BN¹¹⁺ at a bond length of 0.6, lowest π state: a two-sided bound from Temple's inequality, and the terms that raise the lower bound

An electron moves around two fixed nuclei on the z axis: A, of charge 7, at z = −0.3, and B, of charge 5, at z = 0.3. Its distances are a from A and b from B. E is the lowest level with angular momentum 1 about the z axis. In atomic units, without the constant Coulomb energy between A and B,
  H = −∇²/2 + V, with V = −7/a − 5/b.
The task is to bound E from both sides, without a basis set. Proved bounds are rounded outwards at each step, starting from unrounded values. The window and the final percentages come from the printed energies, and a number after “at most” is rounded up.

The configurations are |a − b| ≤ 0.6 ≤ a + b. Let c = (a² + b² − 0.36)/(2ab), the cosine of the angle between the directions to A and B. The lowest state is unique and has no nodes beyond those that its symmetry forces, so it is χ times a function of a and b, where χ = x + iy. As ∇²χ = 0, ∇²(χf) = χΔf, where Δf = ∇²f + 2∇χ·∇f/χ. Then
  |∇a|² = 1, |∇b|² = 1, ∇a·∇b = c, Δa = 4/a, Δb = 4/b.

Let E₁ be the next level among states of this form, or the start of their continuum if there is none. On these states (H − E)(H − E₁) ≥ 0, as no level lies between. For a trial state with mean ⟨H⟩ < E₁ and variance σ² = ⟨H²⟩ − ⟨H⟩², that gives
  ⟨H⟩ − σ²/(E₁ − ⟨H⟩) ≤ E ≤ ⟨H⟩ (Temple's inequality).
E₁ may be replaced by a proved lower bound that is still above ⟨H⟩, but not by a variational estimate, which is too high. So first bound E₁ from below.

Give the nuclei shares κ₁ and κ₂ of the kinetic energy, with κ₁ + κ₂ = 1. The two parts are hydrogen-like, with levels −49/(2κ₁n²) and −25/(2κ₂n²) for n ≥ 2. At the best split, these add up to −(7/n₁ + 5/n₂)²/2. By Weyl's inequality, n₁ = n₂ = 2 bounds the lowest level, and n₁ = 3, n₂ = 2 the second. This proves E₁ ≥ −841/72 ≥ −11.69.

That argument ignores how much the two nuclei's lowest orbitals overlap. The Birman–Schwinger principle uses it. Let T = (k² − ∇²)/2. The eigenvalues of T⁻¹(1/a) are 1/(kn) for n ≥ 2, and the largest belongs to the Sturmian χ exp(−ka). So in the inner product ⟨f|T|g⟩,
  kT⁻¹(7/a + 5/b) ≤ 4 + (7Π₁ + 5Π₂)/6,
where Π₁ and Π₂ project on the two nuclei's Sturmians. Their overlap is O = (1 + w + w²/3) exp(−w), with w = 0.6k, so the second largest eigenvalue of 7Π₁ + 5Π₂ is Λ = 6 − √(1 + 35O²). At most one level lies below −k²/2 if 4 + Λ/6 ≤ k. Iterate, working from unrounded values and rounding k up:
  k | O | Λ | 4 + Λ/6
  4.84 | 0.3680 | 3.6042 | 4.6007
  4.61 | 0.3974 | 3.4452 | 4.5742
  4.58 | 0.4013 | 3.4238 | 4.5706
The condition holds at k = 4.58, which proves E₁ ≥ −10.49.

The better of these is E₁ ≥ −10.49. Now take ψ = χP exp(−S). For any function g,
  H(χg exp(−S)) = χ(Wg + ∇S·∇g − Δg/2) exp(−S), with W = V + ΔS/2 − |∇S|²/2.
The variance is the mean square of Hψ/ψ − ⟨H⟩, the deviation of the local energy. Each round shows how much of it lies in a few regions, but chooses its term by scanning a fixed list of 14 terms for P and 3 for S, with S limited to three terms in all. A constant in a denominator is tried at two values, and the better is used. Terms are ranked by the lower bound that they give. The best term, one of the next four, the one with the lowest ⟨H⟩ and a few drawn at random are shortlisted and optimized more thoroughly, and the best of them is kept. A large variational calculation, which is no part of the proof, is done first to set the regions and the constants, to measure gains and to judge when to stop.
The tables below are only computed. Those of the shortlists use unrounded values, and leave out near-ties with the best. For each state that is kept, P is optimized again after S is rounded, and ⟨H⟩ and σ² are enclosed by quadrature with rigorous error bounds.

Start with S = 3.2a + 1.5b and P = 1. The local energy is
  W = −0.6/a − 2/b − 6.245 − 4.8c,
so its mean and variance follow from those of its terms, which are shown rounded:
  term | mean | covariances with the terms so far
  1/a | 2.0002 | 1.143
  1/b | 1.60383 | 0.1253, 0.5123
  c | 0.53364 | −0.1903, −0.1618, 0.1087
Then ⟨H⟩ ≈ −13.2143 and σ² ≤ 1.07. Temple's correction is at most 1.07/2.72 ≤ 0.394, which proves −13.609 ≤ E ≤ −13.214.

Round 1. Of four regions, which may overlap, those with the most variance are:
  region | probability | share of σ² | mean deviation there
  a < 0.3 | 9% | 20% | within ±0.05
  b < 0.3 | 3% | 45% | −2.9
  c < 0 | 8% | 25% | 0.9
With S = αa + βb, some shortlisted terms for P have these values of ∇S·∇g − Δg/2:
  g = a(a − b)²: 4a²/b − 14a − 2b²/a + 10b + 4ac − 2bc + 3αa² − 4αab + αb² − 2βa² + 2βab − 2αa²c + 2αabc + 3βa²c − 4βabc + βb²c
  g = 1/(3 + a + b): 2/(a(3 + a + b)²) + 2/(b(3 + a + b)²) − α(1 + c)/(3 + a + b)² − β(1 + c)/(3 + a + b)² − 2(1 + c)/(3 + a + b)³
With all the parameters optimized again for each shortlisted term:
  term | its coefficient | ⟨H⟩ | σ² | lower bound
  (a − b)⁴ in S | −1.1 | −13.24610 | 0.555 | −13.448
  (a − b)² in S | −0.62 | −13.26228 | 0.0749 | −13.2893
  a(a − b)² in P | 1.1 | −13.24608 | 0.589 | −13.460
  1/(3 + a + b) in P | −1.5 | −13.21656 | 1.03 | −13.596
Keep (a − b)² in S. Rounded, S = 2.9a + 1.78b − 0.62(a − b)² and P = 1.
Then ⟨H⟩ ≈ −13.26197 and σ² ≤ 0.0759. Temple's correction is at most 0.0759/2.77 ≤ 0.0275, which proves −13.2895 ≤ E ≤ −13.2619.

Round 2. Of four regions, which may overlap, those with the most variance are:
  region | probability | share of σ² | mean deviation there
  a < 0.3 | 8% | 15% | −0.05
  a > 1 | 8% | 30% | 0.47
  c < 0 | 8% | 20% | 0.29
With S = αa + βb + γ(a − b)², some shortlisted terms for P have these values of ∇S·∇g − Δg/2:
  g = 1/(1 + b)²: 4/(b(1 + b)³) − 2β/(1 + b)³ + 4γ(1 − c)(a − b)/(1 + b)³ − 2αc/(1 + b)³ − 3/(1 + b)⁴
  g = 1/(3 + a + b): 2/(a(3 + a + b)²) + 2/(b(3 + a + b)²) − α(1 + c)/(3 + a + b)² − β(1 + c)/(3 + a + b)² − 2(1 + c)/(3 + a + b)³
  g = a²: −5 + 2αa + 4γa(1 − c)(a − b) + 2βac
With all the parameters optimized again for each shortlisted term:
  term | its coefficient | ⟨H⟩ | σ² | lower bound
  1/(1 + b)² in P | −0.18 | −13.263393 | 0.0535 | −13.2827
  (a − b)²/(a + b) in P | −0.095 | −13.263371 | 0.0641 | −13.2865
  1/(3 + a + b) in P | −1.9 | −13.267833 | 0.00792 | −13.27068
  a² in P | −0.13 | −13.265391 | 0.0360 | −13.2783
Keep 1/(3 + a + b) in P. Rounded, S = 3.13a + 2b − 0.63(a − b)² and P = 1 − 1.88/(3 + a + b).
Then ⟨H⟩ ≈ −13.267865 and σ² ≤ 0.00793. Temple's correction is at most 0.00793/2.77 ≤ 0.00287, which proves −13.27074 ≤ E ≤ −13.26786.

Round 3. Of four regions, which may overlap, those with the most variance are:
  region | probability | share of σ² | mean deviation there
  a < 0.3 | 8% | 43% | −0.04
  b < 0.3 | 4% | 19% | within ±0.005
  c < 0 | 8% | 25% | 0.02
With S = αa + βb + γ(a − b)², some shortlisted terms for P have these values of ∇S·∇g − Δg/2:
  g = b²: −5 + 2βb + 4γb(a − b)(c − 1) + 2αbc
  g = 1/(0.5 + a + b): 2/(a(0.5 + a + b)²) + 2/(b(0.5 + a + b)²) − α(1 + c)/(0.5 + a + b)² − β(1 + c)/(0.5 + a + b)² − 2(1 + c)/(0.5 + a + b)³
With all the parameters optimized again for each shortlisted term:
  term | its coefficient | ⟨H⟩ | σ² | lower bound
  (a − b)²/(a + b) in P | no gain (meaning under about 1% of what is left to gain)
  b² in P | no gain
  (a − b)/(a + b) in P | no gain
  a(a − b)² in P | 0.073 | −13.267943 | 0.00242 | −13.26882
  1/(0.5 + a + b) in P | −0.036 | −13.267842 | 0.00774 | −13.27063
Keep a(a − b)² in P. Rounded, S = 3.15a + 1.98b − 0.584(a − b)² and P = 1 − 1.86/(3 + a + b) + 0.07a(a − b)².
Then ⟨H⟩ ≈ −13.2679574 and σ² ≤ 0.00242. Temple's correction is at most 0.00242/2.77 ≤ 8.74×10⁻⁴, which proves −13.268832 ≤ E ≤ −13.267957.

Round 4. Of four regions, which may overlap, those with the most variance are:
  region | probability | share of σ² | mean deviation there
  a < 0.3 | 8% | 24% | −0.015
  b < 0.3 | 4% | 13% | −0.022
  c < 0 | 8% | 26% | 0.036
With S = αa + βb + γ(a − b)², some shortlisted terms for P have these values of ∇S·∇g − Δg/2:
  g = 1/(0.3 + b)³: 6/(b(0.3 + b)⁴) − 3β/(0.3 + b)⁴ + 6γ(1 − c)(a − b)/(0.3 + b)⁴ − 3αc/(0.3 + b)⁴ − 6/(0.3 + b)⁵
  g = a: −2/a + α + 2γ(1 − c)(a − b) + βc
With all the parameters optimized again for each shortlisted term:
  term | its coefficient | ⟨H⟩ | σ² | lower bound
  (a − b)/(a + b) in P | −0.0027 | −13.267948 | 0.00229 | −13.26877
  (a − b)²/(a + b) in P | 0.019 | −13.267996 | 0.00115 | −13.26841
  1/(0.3 + b)³ in P | 0.000062 | −13.267945 | 0.00238 | −13.26880
  a in P | −0.037 | −13.267947 | 0.00228 | −13.26877
Keep (a − b)²/(a + b) in P. Rounded, S = 3.163a + 1.984b − 0.52(a − b)² and P = 1 − 1.91/(3 + a + b) + 0.09a(a − b)² + 0.02(a − b)²/(a + b).
Then ⟨H⟩ ≈ −13.2679971 and σ² ≤ 0.00118. Temple's correction is at most 0.00118/2.77 ≤ 4.26×10⁻⁴, which proves −13.268424 ≤ E ≤ −13.267997.

Round 5. Of four regions, which may overlap, those with the most variance are:
  region | probability | share of σ² | mean deviation there
  a < 0.3 | 8% | 22% | −0.012
  b < 0.3 | 4% | 18% | −0.025
  c < 0 | 8% | 20% | 0.020
With S = αa + βb + γ(a − b)², some shortlisted terms for P have these values of ∇S·∇g − Δg/2:
  g = b: −2/b + β + 2γ(a − b)(c − 1) + αc
  g = (a + b)³: −6(a + b)²/a − 6(a + b)²/b − 6(1 + c)(a + b) + 3α(1 + c)(a + b)² + 3β(1 + c)(a + b)²
  g = (a − b)⁴: −8(a − b)³/a + 8(a − b)³/b + 12(a − b)²(c − 1) + 4α(1 − c)(a − b)³ + 4β(a − b)³(c − 1) + 16γ(1 − c)(a − b)⁴
With all the parameters optimized again for each shortlisted term:
  term | its coefficient | ⟨H⟩ | σ² | lower bound
  a² in P | 0.016 | −13.2680066 | 9.38×10⁻⁴ | −13.268344
  b in P | 0.022 | −13.2680065 | 0.00109 | −13.268397
  (a + b)³ in P | 0.0014 | −13.2680140 | 8.83×10⁻⁴ | −13.268332
  1/(0.5 + a + b) in P | −0.049 | −13.2680148 | 8.45×10⁻⁴ | −13.268319
  (a − b)⁴ in P | −0.022 | −13.2680042 | 8.10×10⁻⁴ | −13.268296
  1/(0.3 + b)³ in P | −0.00012 | −13.2680039 | 0.00101 | −13.268368
Keep (a − b)⁴ in P, although 1/(0.5 + a + b) in P gives a lower ⟨H⟩. Rounded, S = 3.16a + 1.986b − 0.54(a − b)² and P = 1 − 1.91/(3 + a + b) + 0.082a(a − b)² + 0.019(a − b)²/(a + b) − 0.02(a − b)⁴.
Then ⟨H⟩ ≈ −13.2680058 and σ² ≤ 8.20×10⁻⁴. Temple's correction is at most 8.20×10⁻⁴/2.77 ≤ 2.97×10⁻⁴, which proves −13.268303 ≤ E ≤ −13.268005.

Round 6. Of four regions, which may overlap, those with the most variance are:
  region | probability | share of σ² | mean deviation there
  a < 0.3 | 8% | 18% | −0.011
  a > 1 | 7% | 21% | −0.032
  c < 0 | 8% | 18% | 0.014
With S = αa + βb + γ(a − b)², some shortlisted terms for P have these values of ∇S·∇g − Δg/2:
  g = 1/(a + b): 2/(a(a + b)²) + 2/(b(a + b)²) − α(1 + c)/(a + b)² − β(1 + c)/(a + b)² − 2(1 + c)/(a + b)³
  g = ab: −2a/b − 2b/a − c + αb + βa + 2γa(a − b)(c − 1) + 2γb(1 − c)(a − b) + αac + βbc
With all the parameters optimized again for each shortlisted term:
  term | its coefficient | ⟨H⟩ | σ² | lower bound
  (a − b)/(a + b) in P | −0.00067 | −13.2680064 | 7.97×10⁻⁴ | −13.268293
  1/(a + b) in P | −0.0080 | −13.2680229 | 4.96×10⁻⁴ | −13.268201
  ab in P | 0.066 | −13.2680248 | 5.31×10⁻⁴ | −13.268216
  a² in P | 0.014 | −13.2680102 | 6.50×10⁻⁴ | −13.268244
  1/(0.5 + a + b) in P | −0.049 | −13.2680221 | 5.10×10⁻⁴ | −13.268206
Keep 1/(a + b) in P, although ab in P gives a lower ⟨H⟩. Rounded, S = 3.14a + 1.966b − 0.54(a − b)² and P = 1 − 1.73/(3 + a + b) + 0.088a(a − b)² + 0.021(a − b)²/(a + b) − 0.025(a − b)⁴ − 0.008/(a + b).
Then ⟨H⟩ ≈ −13.2680219 and σ² ≤ 5.07×10⁻⁴. Temple's correction is at most 5.07×10⁻⁴/2.77 ≤ 1.84×10⁻⁴, which proves −13.268206 ≤ E ≤ −13.268021.
In one more round, the best term closes less than a fifth of the gap from the last table's best bound to the large calculation's E, so stop here.

The window is 1.9×10⁻⁴ wide, at most 1.4×10⁻⁵ of the binding energy below the continuum for this symmetry at 0. The large variational calculation gives E ≈ −13.268055 and E₁ ≤ −8.22 (computed). So 82% of the window lies below E, and a better bound on E₁ could cut Temple's correction by at most 45%.